Freezing one spin at a time: a lower bound for a seven-site cluster with 11 bonds in the Hubbard model

The seven sites have one orbital each, and the 11 bonds are 1–2–3–4–5, 1–5, 1–6, 1–7, 2–6, 2–7, 3–6 and 3–7. The Hamiltonian is H = −t Σ hᵢⱼ + U Σ nᵢ↑nᵢ↓, where hᵢⱼ = Σσ (c†ᵢσ cⱼσ + h.c.) hops along a bond. Here t = −1 and U = 3, so energies are in units of |t|.

We bound E₀, the lowest energy of this finite lattice model with six electrons, from below using only 7×7 matrices.

Bounds are rounded outwards (lower ones down, upper ones up), unless marked “about”. Gaps and percentages come from the printed numbers.

The one-electron levels are −2.169, −1.618, −1.284, 0, 0.618, 1.058 and 3.395, so six free electrons close a shell below a gap of 1.284. Minimizing the one-body part and the interaction separately gives about −10.14. From above, the best determinant found, which breaks spin symmetry with |n↑ − n↓| up to 0.56, gives −6.166 and a Lanczos vector of spin 0 over 1225 determinants gives E₀ ≤ −6.931, a correlation energy of 0.765.

Every multiplet has a state with three electrons of each spin. Write H = H↑ + H↓, where H↑ has the up spins' one-body terms and half of the interaction. The down electrons don't move in H↑ (a Falicov–Kimball model), so its minimum is found by freezing them on three sites, raising those by 1.5, and filling the lowest three levels. H↓ has the same minimum. There are 35 patterns, in 15 symmetry classes, and all were bounded in interval arithmetic in <0.01 s. These are the lowest eight and the highest two. A bond is cut if just one of its ends holds a frozen electron.

frozen on | equivalent patterns | bonds cut | moving electrons there | energy ≥
{4, 5, 6} | 2 | 5 | 0.53 | −3.8627
{4, 6, 7} | 2 | 8 | 0.66 | −3.8327
{1, 4, 6} | 4 | 7 | 0.59 | −3.8049
{1, 6, 7} | 2 | 6 | 0.71 | −3.7367
{3, 4, 6} | 4 | 5 | 0.65 | −3.7233
{1, 3, 6} | 2 | 7 | 0.71 | −3.6627
{2, 4, 6} | 4 | 7 | 0.76 | −3.4582
{1, 3, 4} | 2 | 8 | 0.88 | −3.4346
{2, 3, 4} | 2 | 6 | 1.13 | −3.0581
{1, 2, 3} | 1 | 8 | 1.13 | −3.0221

With {4, 5, 6} frozen, the filled levels are −1.917, −1.165 and −0.781, and the next is 0.787. Before rounding, the filled levels add up to the table's first energy, so E₀ ≥ 2×(−3.8627) = −7.7254. That closes 75% of the distance from −10.14 to the upper bound and leaves 104% of the correlation energy.

Nothing yet makes the frozen and the moving electrons share one density, as the two spins do at Sᶻ = 0 in any multiplet. Adding Σ wᵢ(nᵢ↑ − nᵢ↓) to H↑ and subtracting it from H↓ leaves H unchanged, and keeps the halves mirror images. A moving electron now pays wᵢ and a frozen one −wᵢ. The table gives mean densities per spin and site for the pattern above, each rounded on its own, and tuned values of w, with w₁ = 0.

equivalent sites | frozen | moving | trial state | w
1, 3 | 0 | 0.64 | 0.44 | 0
2 | 0 | 0.71 | 0.55 | 0.25
4, 5 | 1 | 0.21 | 0.42 | −0.05
6, 7 | 1/2 | 0.30 | 0.36 | −0.21

lowest patterns now | bonds cut | filled levels' sum ≥ | Σw over the pattern | energy ≥
{1, 2, 6} | 5 | −3.5084 | 0.04 | −3.5484
{1, 2, 3} | 8 | −3.2981 | 0.25 | −3.5481
{1, 4, 6} | 7 | −3.8079 | −0.26 | −3.5479
{2, 4, 6} | 7 | −3.5541 | −0.01 | −3.5441
{4, 5, 6} | 5 | −3.8427 | −0.31 | −3.5327
{2, 3, 4} | 6 | −3.3030 | 0.2 | −3.5030

So E₀ ≥ 2×(−3.5484) = −7.0968, and the gap shrinks by 79%, to 22% of the correlation energy. For other U and electron numbers N the same steps give:

U | N | a lowest pattern at w = 0 | bonds cut | E₀ ≥ | with tuned w | E₀ ≤ (determinant)
−4 | 6 | {1, 2, 3} | 8 | −17.878 | −17.401 | −16.289
0.5 | 6 | {4, 6, 7} | 8 | −9.652 | −9.485 | −9.452
2 | 6 | {4, 6, 7} | 8 | −8.375 | −7.852 | −7.414
4 | 6 | {4, 5, 6} | 5 | −7.264 | −6.592 | −5.211
8 | 6 | {4, 5, 6} | 5 | −6.314 | −5.492 | −3.876
16 | 6 | {4, 5, 6} | 5 | −5.742 | −4.786 | −3.537
3 | 2 | {2} | 4 | −4.333 | −3.995 | −3.787
3 | 4 | {2, 6} | 5 | −7.164 | −6.747 | −6.152
3 | 8 | {1, 3, 4, 5} | 6 | −5.292 | −4.480 | −3.400
3 | 10 | {1, 2, 4, 5, 6} | 5 | 0.936 | 1.157 | 1.593
3 | 12 | {1, 2, 3, 4, 6, 7} | 2 | 8.275 | 8.608 | 8.739